Exactly solvable pieces for the SU(4) Heisenberg model on a bond-depleted body-centred cubic lattice, J = (1, 1/4, 2/3, 2/3)

SU(4) spins, each with four colours, sit on an infinite body-centred cubic lattice with 1/4 of its bonds removed. Its 3D cell has three sites (A1, A2, B), and A2(1,0,0) is A2 shifted by (1,0,0) cells. Each cell's nine bonds form four symmetry classes:
class 1, J₁ = 1: A1–A2(1,0,0), A1–A2(0,−1,0) (making chains)
class 2, J₂ = 1/4: A1–B, A1–B(−1,−1,0), A2–B(−1,0,−1), A2–B(0,1,−1) (making one-dimensional strands)
class 3, J₃ = 2/3: A1–B(−1,0,0), A2–B(0,0,−1) (making three-site paths)
class 4, J₄ = 2/3: A1–A2 (making dimers)
H = Σ J Pᵢⱼ counts each bond once, and Pᵢⱼ swaps two sites' colours. Bound the ground-state energy per site, e.

Decimal bounds are rounded outwards (lower ones down, upper ones up). Gaps and percentages come from the printed numbers.

Let pₖ be the mean of ⟨P⟩ over class k. The classes have 2/3, 4/3, 2/3 and 1/3 bonds per site, so e = (2/3)p₁ + (1/3)p₂ + (4/9)p₃ + (2/9)p₄. An operator inequality on a small piece, averaged over its symmetry copies, constrains p₁, p₂, p₃ and p₄ in any state. Minimizing e under such constraints gives a lower bound. A piece's sites are numbered as listed. The sum C of all swaps within a set equals Σ (column − row) over the boxes of its Young diagram, which has at most four rows, and subsets' diagrams combine by the Littlewood–Richardson rule. Diagrams are given by row lengths, in the order of the C terms.

Single bonds allow −1 ≤ p₁, p₂, p₃, p₄ ≤ 1, so e ≥ −5/3, with the optimum p = (−1, −1, −1, −1).

Stars.
(a) On the four-arm star {A1, A2, A2(1,0,0), A2(0,−1,0), B(−1,0,0)}, P₁₂+P₁₃+P₁₄+P₁₅ = C(1…5) − C(2…5) has minimum −3, at [2,1³] [2,1,1] (C = −5, −2), and next −2, for example at [2,2,1] [2,2] (C = −2, 0). Its bonds 1–3, 1–4 (class 1), 1–5 (class 3) and 1–2 (class 4) give 2p₁ + p₃ + p₄ ≥ −3, which the last optimum's −4 violates.
(b) On the five-arm star {A1, B, A2(1,0,0), A2(0,−1,0), B(−1,0,0), B(−1,−1,0)}, P₁₂+P₁₃+P₁₄+P₁₅+P₁₆ = C(1…6) − C(2…6) has minimum −3, at [2,2,1,1] [2,2,1] (C = −5, −2) and [3,1³] [3,1,1] (C = −3, 0), and next −2, for example at [3,2,1] [3,2] (C = 0, 2). Its bonds 1–3, 1–4 (class 1), 1–2, 1–6 (class 2) and 1–5 (class 3) give 2p₁ + 2p₂ + p₃ ≥ −3, which the last optimum's −5 violates.
(c) On the six-arm star {A1, A2, B, A2(1,0,0), A2(0,−1,0), B(−1,0,0), B(−1,−1,0)}, P₁₂+P₁₃+P₁₄+P₁₅+P₁₆+P₁₇ = C(1…7) − C(2…7) has minimum −3, at [2³,1] [2³] (C = −6, −3), [3,2,1,1] [3,2,1] (C = −3, 0) and [4,1³] [4,1,1] (C = 0, 3), and next −2. Its bonds 1–4, 1–5 (class 1), 1–3, 1–7 (class 2), 1–6 (class 3) and 1–2 (class 4) give 2p₁ + 2p₂ + p₃ + p₄ ≥ −3, which the last optimum's −6 violates.
By p₃ ≥ −1, (a), (b) and (c), e = (1/9)p₃ + (1/6)(2p₁ + p₃ + p₄) + (1/9)(2p₁ + 2p₂ + p₃) + (1/18)(2p₁ + 2p₂ + p₃ + p₄) ≥ −1/9 − 1/2 − 1/3 − 1/6 = −10/9, now at p = (−1, 0, −1, 0).

Complete multipartite pieces.
(d) On the complete bipartite graph of 2 + 3 sites {A1, B(0,0,−1), A2, A2(1,0,0), A2(0,−1,0)}, P₁₃+P₁₄+P₁₅+P₂₃+P₂₄+P₂₅ = C(1…5) − C(3…5) − C(1,2) has minimum −4, at [2,1³] [2,1] [1,1] (C = −5, 0, −1), and next −3, for example at [2,1³] [1³] [2] (C = −5, −3, 1). Its bonds 1–4, 1–5 (class 1), 2–4, 2–5 (class 2), 2–3 (class 3) and 1–3 (class 4) give 2p₁ + 2p₂ + p₃ + p₄ ≥ −4, which the last optimum's −3 satisfies.
They gain nothing, as p = (−1, 0, −1, 0) still satisfies all 5 inequalities kept for these pieces. The others aren't listed here.

Trial states give upper bounds.
A group of n sites, antisymmetrized in n colours, has P = −1 inside. Between groups of n and m sites with s colours in common, ⟨P⟩ = s/(nm).
Colour {A1, A2(1,0,0), B(1,0,−1)} with 1,2,3, {A2, A1(−1,0,0), B(0,0,−1)} with 1,2,4, {B, A2(0,0,1), A1(−1,0,1)} with 2,3,4 and {A1(0,0,1), B(1,0,0), A2(1,0,1)} with 1,3,4, and repeat by (2,0,0), (1,1,−1) and (0,2,0). Then p₁ = (4 × (−1) + 4 × 2/9)/8 = −7/18, p₂ = 2/9, p₃ = (4 × (−1) + 4 × 2/9)/8 = −7/18 and p₄ = 2/9, so e ≤ −25/81 < −0.3086.
Colour {A1, A2(0,−1,0), B(−1,0,0), B(0,−1,−1)} with 1,2,3,4, {A2, A1(−1,0,0), A1(0,1,0), A2(−1,−1,0)} with 1,2,3,4 and {B} with 1, and repeat by (1,2,0), (1,−1,0) and (0,1,−1). Then p₁ = (4 × (−1) + 2 × 1/4)/6 = −7/12, p₂ = 1/4, p₃ = (2 × (−1) + 4 × 1/4)/6 = −1/6 and p₄ = 1/4, so e ≤ −35/108 < −0.3240.
Random colours have e = 5/12, and the second state gains 20/27 on that.

Each row keeps the pieces above it, except in the last column. Gaps run from the exact fractions above to the −35/108 of the second state, relative to that gain.
pieces added | inequalities kept for these pieces (the strongest for each left side) | e ≥ | gap | e ≥ from these and single bonds
single bonds | 8 | −1.6667 | 181% | −1.6667
stars | 31 | −1.1112 | 106% | −1.1112
complete multipartite pieces | 5 | −1.1112 | 106% | −1.3334
The last column also rests on:
  for complete multipartite pieces, e = (1/3)p₁ + (5/18)p₃ + (1/18)p₄ + (1/6)(2p₁ + 2p₂ + p₃ + p₄) ≥ −1/3 − 5/18 − 1/18 − 2/3 = −4/3
Of the inequalities kept in all rows together, 32 aren't printed above, as no bound in the table needs them.

So −1.1112 ≤ e ≤ −0.3240. The second state leaves slack 5/6 in p₃ ≥ −1, 23/12 in (a), 13/6 in (b) and 29/12 in (c). Multiplied by 1/9, 1/6, 1/9 and 1/18, that is 12%, 41%, 31% and 17% of the gap of 85/108 (101% in all, owing to rounding).

With unweighted pieces alone, the bound depends on the number of colours as follows:
colours | inequalities that decide | e ≥
2 | 2p₂ + 2p₃ ≥ −1 (four-arm star); 2p₁ + p₃ + p₄ ≥ −1 (four-arm star); 2p₁ + 2p₂ + p₃ ≥ −1 (five-arm star) | −7/18
3 | 2p₂ + 2p₃ ≥ −2 (four-arm star); 2p₁ + p₃ + p₄ ≥ −2 (four-arm star); 2p₁ + 2p₂ + p₃ ≥ −2 (five-arm star) | −7/9
4 | p₃ ≥ −1 (bond); 2p₁ + p₃ + p₄ ≥ −3 (four-arm star); 2p₁ + 2p₂ + p₃ ≥ −3 (five-arm star); 2p₁ + 2p₂ + p₃ + p₄ ≥ −3 (six-arm star) | −10/9
5 | p₁ ≥ −1 (bond); p₃ ≥ −1 (bond); p₄ ≥ −1 (bond); 2p₁ + 2p₂ + p₃ + p₄ ≥ −4 (six-arm star) | −4/3
6 | p₁ ≥ −1 (bond); p₃ ≥ −1 (bond); p₄ ≥ −1 (bond); 2p₁ + 2p₂ + p₃ + p₄ ≥ −5 (six-arm star) | −3/2
8 | p₁ ≥ −1 (bond); p₂ ≥ −1 (bond); p₃ ≥ −1 (bond); p₄ ≥ −1 (bond) | −5/3